Counting the levels of BLi⁷⁺ under −8/9 at R = 12

An electron in ℝ³ has H = −½Δ − 5/r_A − 3/r_B in atomic units, with A and B fixed 12 apart. How many states, not counting spin, lie below E = −8/9?

Intervals for energies are rounded outwards (lower ends down, upper ends up). The percentage comes from the printed numbers.

The united atom, of charge 8, has n < 6 there, or 1 + 4 + 9 + 16 + 25 = 55 states. Separate atoms, each shifted by the other charge over R, have 1 + 4 + 9 + 16 = 30 on A under −23/36 and 1 + 4 + 9 = 14 on B under −17/36. The classical phase space holds 39.8. None of this is a proof.

With ξ = (r_A+r_B)/12, η = (r_B−r_A)/12 and axial angular momentum ±m, 2r_Ar_B(H + 8/9) splits into
X = −∂(ξ²−1)∂ + m²/(ξ²−1) + 64(ξ²−1) − 96ξ and Y = −∂(1−η²)∂ + m²/(1−η²) + 64(1−η²) − 24η.
Its positive prefactor keeps the number of negative directions, so each pair of eigenvalues with αᵢ + βⱼ < 0 is one level under −8/9, whose united-atom name has l = j+m and n = i+l+1. On Laguerre and Legendre series X and Y are diagonal plus squares. Dropping all squares gives αᵢ ≥ 16(2i+m+1) − m²/4 − 126 and βⱼ ≥ l(l+1) − 24. Keeping the squares among the first N and L coefficients raises these floors, and setting the other coefficients to zero gives ceilings. That brackets the number of levels at each m:
N | L | m=0 | m=1 | m=2 | m=3 | m≥4 | states | time
0 | 0 | 0–38 | 0–28 | 0–19 | 0–13 | 0–11 | 0–180 | 5 ms
2 | 3 | 6–34 | 4–24 | 1–14 | 1–8 | 0–4 | 18–134 | 30 ms
3 | 5 | 9–27 | 7–18 | 4–7 | 1–3 | 0–1 | 33–85 | 30 ms
4 | 7 | 14–22 | 8–12 | 4 | 1 | 0 | 40–56 | 40 ms
5 | 9 | 15–17 | 8–9 | 4 | 1 | 0 | 41–45 | 50 ms
6 | 12 | 15 | 8 | 4 | 1 | 0 | 41 | 50 ms

Here are the eigenvalues, each certified to a unit in its last place, and the last β with which each α has a negative sum. All of them grow with m, so the first empty m ends the list.
m = 0: α = −86.0, −62.2, −33.2, −0.3, 36.1, …; β = −7.5, 23.5, 37.2, 49.6, 60.0, 68.4, 78.3, 91.2, …. −86.0 pairs up to 78.3 (1sσ to 7iσ); −62.2 pairs up to 60.0 (2sσ to 6gσ); −33.2 pairs up to 23.5 (3sσ, 4pσ); −0.3 pairs up to −7.5 (4sσ).
m = 1: α = −75.5, −48.8, −17.7, 17.0, …; β = 9.0, 37.8, 50.2, 60.6, 69.0, 78.8, …. −75.5 pairs up to 69.0 (2pπ to 6hπ); −48.8 pairs up to 37.8 (3pπ, 4dπ); −17.7 pairs up to 9.0 (4pπ).
m = 2: α = −64.6, −35.4, −2.3, …; β = 25.6, 51.9, 62.6, 71.0, …. −64.6 pairs up to 62.6 (3dδ to 5gδ); −35.4 pairs up to 25.6 (4dδ).
m = 3: α = −53.3, −21.9, …; β = 42.2, 65.8, …. −53.3 pairs up to 42.2 (4fφ).
m = 4: α = −41.8, …; β = 58.9, …. No sum is negative.
That makes exactly 15 + 2×(8 + 4 + 1) = 41 states.

Compared with the united atom, 6hπ, 6hσ, 6gσ and 7iσ have sunk below −8/9 while 5sσ, 5pσ, 5pπ, 5dσ, 5dπ, 5dδ, 5fπ, 5fδ, 5fφ, 5gφ and 5gγ have risen above −8/9. The last level in is 5gδ, in [−0.916, −0.915], and the first out is 5fπ, in [−0.871, −0.870]. Phase space was 2.9% too low.

At R = 6, X's last terms become 16(ξ²−1) − 48ξ, and Y's 16(1−η²) − 12η.
m = 0: α = −48.10, −38.80, −24.88, −7.36, 13.08, …; β = −3.52, 11.41, 16.71, 21.71, 29.06, 38.73, 50.53, …. −48.10 pairs up to 38.73 (1sσ to 6hσ); −38.80 pairs up to 38.73 (2sσ to 7hσ); −24.88 pairs up to 21.71 (3sσ to 6fσ); −7.36 pairs up to −3.52 (4sσ).
m = 1: α = −45.7, −33.1, −17.1, 2.0, …; β = 5.0, 17.4, 22.2, 29.4, 38.9, 50.7, …. −45.7 pairs up to 38.9 (2pπ to 6hπ); −33.1 pairs up to 29.4 (3pπ to 6gπ); −17.1 pairs up to 5.0 (4pπ).
m = 2: α = −42.4, −27.4, −9.4, …; β = 13.7, 23.7, 30.2, 39.6, 51.2, …. −42.4 pairs up to 39.6 (3dδ to 6hδ); −27.4 pairs up to 23.7 (4dδ, 5fδ).
m = 3: α = −38.6, −21.5, …; β = 22.7, 31.8, 40.6, …. −38.6 pairs up to 31.8 (4fφ, 5gφ).
m = 4: α = −34.4, −15.6, …; β = 32.4, 42.0, …. −34.4 pairs up to 32.4 (5gγ).
m = 5: α = −30.0, …; β = 43.4, …. No sum is negative.
That makes exactly 17 + 2×(10 + 6 + 2 + 1) = 55 states. From R = 12, the list gains 5gγ, 5gφ, 5fδ, 5fπ, 5dσ, 6hδ, 6gπ, 6fσ and 7hσ but loses 7iσ.

At R = 24, X's last terms become 256(ξ²−1) − 192ξ, and Y's 256(1−η²) − 48η.
m = 0: α = −165.45, −109.62, −49.20, 15.32, 83.59, …; β = −15.50, 47.49, 77.39, 106.14, 133.67, 159.86, 184.56, …. −165.45 pairs up to 159.86 (1sσ to 6hσ); −109.62 pairs up to 106.14 (2sσ to 5fσ); −49.20 pairs up to 47.49 (3sσ, 4pσ); 15.32 pairs up to −15.50 (4sσ).
m = 1: α = −138.7, −80.5, −17.9, 48.5, …; β = 17.0, 77.9, 106.7, 134.2, 160.4, …. −138.7 pairs up to 134.2 (2pπ to 5gπ); −80.5 pairs up to 77.9 (3pπ, 4dπ); −17.9 pairs up to 17.0 (4pπ).
m = 2: α = −111.7, −51.2, 13.3, …; β = 49.5, 108.3, 135.9, …. −111.7 pairs up to 108.3 (3dδ, 4fδ); −51.2 pairs up to 49.5 (4dδ).
m = 3: α = −84.6, −22.0, …; β = 82.1, 138.6, …. −84.6 pairs up to 82.1 (4fφ).
m = 4: α = −57.4, …; β = 114.7, …. No sum is negative.
That makes exactly 13 + 2×(7 + 3 + 1) = 35 states. From R = 12, the list loses 5gδ, 6hπ, 6gσ and 7iσ.